Weighted Anderson clusters for the spin-½ Heisenberg comb on a J₁–J₂ backbone

Each cell n ∈ ℤ has spins aₙ and bₙ of length ½ (ħ = 1), and

H = Σₙ [aₙ·aₙ₊₁ + aₙ·bₙ + 0.5 aₙ·aₙ₊₂].

Bound the ground-state energy per cell, e, by sharing each coupling among its copies in a finite cluster, equally and then optimally.

Gaps come from the printed, rounded bounds.

If the translates of K add up to H, then e is at least K's lowest level. All bounds are verified and rounded outwards. On the consecutive sites a₁, b₁, a₂, b₂, a₃ (written a₁…a₃), equal shares give

K = (1/2) (a₁·a₂ + a₂·a₃ + a₁·b₁ + a₂·b₂ + a₁·a₃).

The sectors of K begin at −(3 + 2√5)/8 ≈ −0.93402 for total spin ½ (5 multiplets), −0.451 for 3/2 (4) and 0.625 for 5/2 (1). So e ≥ −0.935.

The lowest multiplet has ⟨a₁·a₂⟩ = −0.05 and ⟨a₂·a₃⟩ = −0.27. To first order, moving part of a positive coupling to a copy with a higher mean raises the level. Optimizing and rounding gives

K = 0.65 a₁·a₂ + 0.35 a₂·a₃ + 0.65 a₁·b₁ + 0.35 a₂·b₂ + 0.5 a₁·a₃.

The sectors of K begin at −0.9191 for total spin ½, −0.615 for 3/2 and 0.625 for 5/2. So e ≥ −0.920. This cluster's −0.919 in the table below uses the shares before rounding.

Matrix-product states of bond dimension χ give e ≤ −0.788 (χ = 2), −0.8444 (χ = 4), −0.8502 (χ = 8), −0.8506 (χ = 16), −0.85069 (χ = 32) and −0.8507 (χ = 48). For 12 of the 19 clusters tried, picked by their results, the table has the lower bound with equal shares, that level's total spin, and the bound with optimized shares. A gap is the distance to −0.8507 as a fraction of |e| ≈ 0.8507.

cluster | spins | states | equal shares | total spin | gap | optimized | gap | time
a₁…a₃ | 5 | 32 | −0.935 | ½ | 9.9% | −0.919 | 8.0% | 0.01 s
a₁…b₃ | 6 | 64 | −0.919 | 0 | 8.0% | −0.919 | 8.0% | 0.01 s
a₁…a₄ | 7 | 128 | −0.906 | ½ | 6.5% | −0.876 | 3.0% | 0.03 s
a₁…b₄ | 8 | 256 | −0.896 | 0 | 5.3% | −0.876 | 3.0% | 0.1 s
a₁…a₅ | 9 | 512 | −0.888 | ½ | 4.4% | −0.8569 | 0.73% | 0.2 s
a₁…b₅ | 10 | 1024 | −0.882 | 0 | 3.7% | −0.8569 | 0.73% | 0.3 s
a₁…a₆ | 11 | 2048 | −0.880 | ½ | 3.4% | −0.8547 | 0.47% | 0.4 s
a₁…b₆ | 12 | 4096 | −0.875 | 0 | 2.9% | −0.8547 | 0.47% | 2 s
a₁…a₇ | 13 | 8192 | −0.875 | ½ | 2.9% | −0.8526 | 0.22% | 2 s
b₁…b₇ | 13 | 8192 | −0.875 | ½ | 2.9% | −0.8547 | 0.47% | 5 s
a₁…b₇ | 14 | 16384 | −0.871 | 0 | 2.4% | −0.8526 (unconverged) | 0.22% | 9 s
b₁…a₈ | 14 | 16384 | −0.875 | degenerate | 2.9% | −0.8526 | 0.22% | 8 s

So −0.8526 ≤ e ≤ −0.8507. The lower bound comes from the row a₁…a₇, by a separate certificate that is not printed. Optimized, a₁…a₅ already beats the −0.871 of 14 spins with equal shares. The cluster b₁…b₇, which cuts a₁·a₂, a₁·b₁, a₀·a₂, a₁·a₃ on the left and a₇·a₈, a₆·a₈, a₇·a₉ on the right, leaves an optimized gap of 0.0040, which is 2.1 times the 0.0019 of a₁…a₇, which cuts a₀·a₁, a₋₁·a₁, a₀·a₂ on the left and a₇·a₈, a₇·b₇, a₆·a₈, a₇·a₉ on the right. On a₁…a₆ optimizing gains 0.0253. With the rest kept equal, reweighting aₙ·aₙ₊₁ and aₙ·bₙ alone recovers 97% of the unrounded gain; aₙ·aₙ₊₂ alone, 0.8% (separate gains need not add up).

On a₁…a₇, the rounded shares below, listed from left to right, prove e ≥ −0.85311. This cluster's −0.8526 in the table above uses the shares before rounding. At the optimum, some state of the lowest level gives all copies of a term one mean. The means are uncertified.

term | copies' means at equal shares | new shares | common mean at the optimum | trial state
aₙ·aₙ₊₁ | −0.20, −0.14, −0.15, −0.17, −0.07, −0.42 | 0.03, 0.17, 0.3, 0.3, 0.18, 0.02 | −0.163 | −0.162
aₙ·bₙ | −0.69, −0.66, −0.67, −0.66, −0.68, −0.54 | 0, 0.03, 0.33, 0.29, 0.33, 0.02 | −0.666 | −0.669
aₙ·aₙ₊₂ | −0.05, −0.07, −0.06, −0.09, −0.07 | 0.07, 0.1, 0.16, 0.1, 0.07 | −0.047 | −0.039

Periodic rings have the uncertified energies per cell −0.8521 for 6 cells (inside [−0.8526, −0.8507]), −0.8508 for 7 (inside) and −0.8505 for 8 (above).

With coupling J on aₙ·aₙ₊₂, the cluster a₁…a₃ has these rounded best shares. The upper bounds use χ ≤ 16.

J | equal-share bound | shares of aₙ·aₙ₊₁ | aₙ·bₙ | e ≥ | e ≤
0.25 | −0.905 | 0.5, 0.5 | 0.25, 0.75 | −0.877 | −0.848
0.75 | −1.040 | 0.72, 0.28 | 1, 0 | −0.973 | −0.868
1 | −1.192 | 0.65, 0.35 | 1, 0 | −1.054 | −0.902
1.5 | −1.539 | 0.6, 0.4 | 1, 0 | −1.303 | −1.013